Diffusion coefficient of a generalized exclusion process with up to 2 particles a site

Each site of an infinite chain holds 0 to 2 particles. Strings of adjacent sites change at these rates:
10 ⇌ 01: 1 both ways
11 ⇌ 02: 1/2 forward, 1 back
20 ⇌ 11: 1 forward, 1/2 back
21 ⇌ 12: 3 both ways
In equilibrium the sites are independent, and 0, 1, 2 have probabilities 8/13, 4/13, 1/13. Particles are conserved, so there is no gap: if nothing else is conserved, hydrodynamics predicts that a wave of small wave number k relaxes at the rate Dk². Bound the Green–Kubo coefficient D.

Bounds are rounded outwards (lower ones down, upper ones up). Percentages come from the printed bounds, and the one after “at least” is rounded down.

The density is 6/13, and the particle number's variance per site is χ = 68/169. By the Varadhan–Spohn formula, Dχ is the infimum of ΣPc(d + δG)². The sum is over the forward moves, of probability P, rate c and particle displacement d, and δG is the change in any weighted count G of local patterns. G = 0 gives Dχ ≤ (32/169) + (16/169)(1/2) + (8/169) + (4/169)(3) = 60/169, so D ≤ 15/17.

Upper bounds. Let N count a pattern, with * for any site. Scaling one count optimally removes b²/A, where b = ΣPc·d·δG and A = ΣPc·δG². For G = N(12) − N(21), the flux Pc, in units of 1/28561, splits by (d, δG) as (1, −1): 960, (1, 0): 6524, (1, 1): 1856, (1, 2): 800. The distinct gains from a pattern of up to 3 sites that contains no 0, alone or less its mirror image:
G | b | A | D ≤
N(12) | 96/2197 | 0.08123 | 0.8240
N(112) | 384/28561 | 0.03368 | 0.8691
N(122) | 96/28561 | 0.009272 | 0.8794
N(12) − N(21) | 192/2197 | 0.2106 | 0.7923
N(112) − N(211) | 768/28561 | 0.06545 | 0.8549
N(122) − N(221) | 192/28561 | 0.01262 | 0.8735
Together, N(12) − N(21) and N(1*2) − N(2*1) have A = [[6016,−1472], [−1472,5120]]/28561 and b = (192/2197, 0). The weights −A⁻¹b = (−0.446, −0.128) remove b·A⁻¹b, and give D ≤ 0.7855.

Lower bounds. Take other reversible rates a, of either sign, on the same moves, such that forward minus backward rates in a window equal h(window less its last site) − h(window less its first). Then ΣPa·δG = 0 for every G, and Cauchy–Schwarz gives Dχ ≥ (ΣPad)²/Σ(Pa²/c).
With each rule padded to 2 sites, take a = 3 for 10→01, 2 for 11→02, 4 for 20→11, 1 for 21→12. Then h = 3[1] + 4[2], where brackets test a pattern. So Dχ ≥ (164/169)²/(1636/507), and D ≥ 0.7252.
With each rule padded to 4 sites, take a = 7 for 0100→0010, 7 for 0101→0011, 5 for 0102→0012, 7 for 1100→1010, 7 for 1101→1011, 5 for 1102→1012, 5 for 2100→2010, 5 for 2101→2011, 3 for 2102→2012, 4 for 0110→0020, 6 for 0111→0021, 7 for 0112→0022, 3 for 1110→1020, 5 for 1111→1021, 6 for 1112→1022, 1 for 2110→2020, 3 for 2111→2021, 4 for 2112→2022, 8 for 0200→0110, 6 for 0201→0111, 2 for 0202→0112, 12 for 1200→1110, 10 for 1201→1111, 6 for 1202→1112, 14 for 2200→2110, 12 for 2201→2111, 8 for 2202→2112, 7 for 0210→0120, 11 for 0211→0121, 9 for 0212→0122, 11 for 1210→1120, 15 for 1211→1121, 13 for 1212→1122, 9 for 2210→2120, 13 for 2211→2121, 11 for 2212→2122. Then h = 7[*1*] − 2[*12] + 8[*2*] + 4[*21] + 6[*22] + 2[1*2] − 3[111] − 6[112] + 4[12*] − 6[122] + 2[2*1] + 6[2*2] − 2[21*] − 6[211] − 6[212] + 6[22*] − 6[221] − 12[222]. So Dχ ≥ (5084/2197)²/(113012/6591), and D ≥ 0.7761.

Optimizing over all patterns, or all such rates, within a window:
sites | independent choices of a | D ≥ | D ≤ | seconds
2 | 2 | 0.7254 | 0.7923 | <0.01
3 | 2 | 0.7254 | 0.7846 | 0.01
4 | 8 | 0.7770 | 0.7835 | 0.1
5 | 16 | 0.7786 | 0.78328 | 1
6 | 54 | 0.78235 | – | 0.6

So 0.78235 ≤ D ≤ 0.78328, a width of 0.12% of the upper bound. The uncorrelated estimate G = 0 is too high by at least 12%. With the same rates at other densities (a on 5 sites, G on 4):
density | bound from G = 0 | D ≥ | D ≤
38/685 | 0.9529 | 0.9496 | 0.9498
14/85 | 0.8970 | 0.8746 | 0.8753
30/29 | 1.147 | 0.9322 | 0.9521
198/125 | 1.783 | 1.646 | 1.666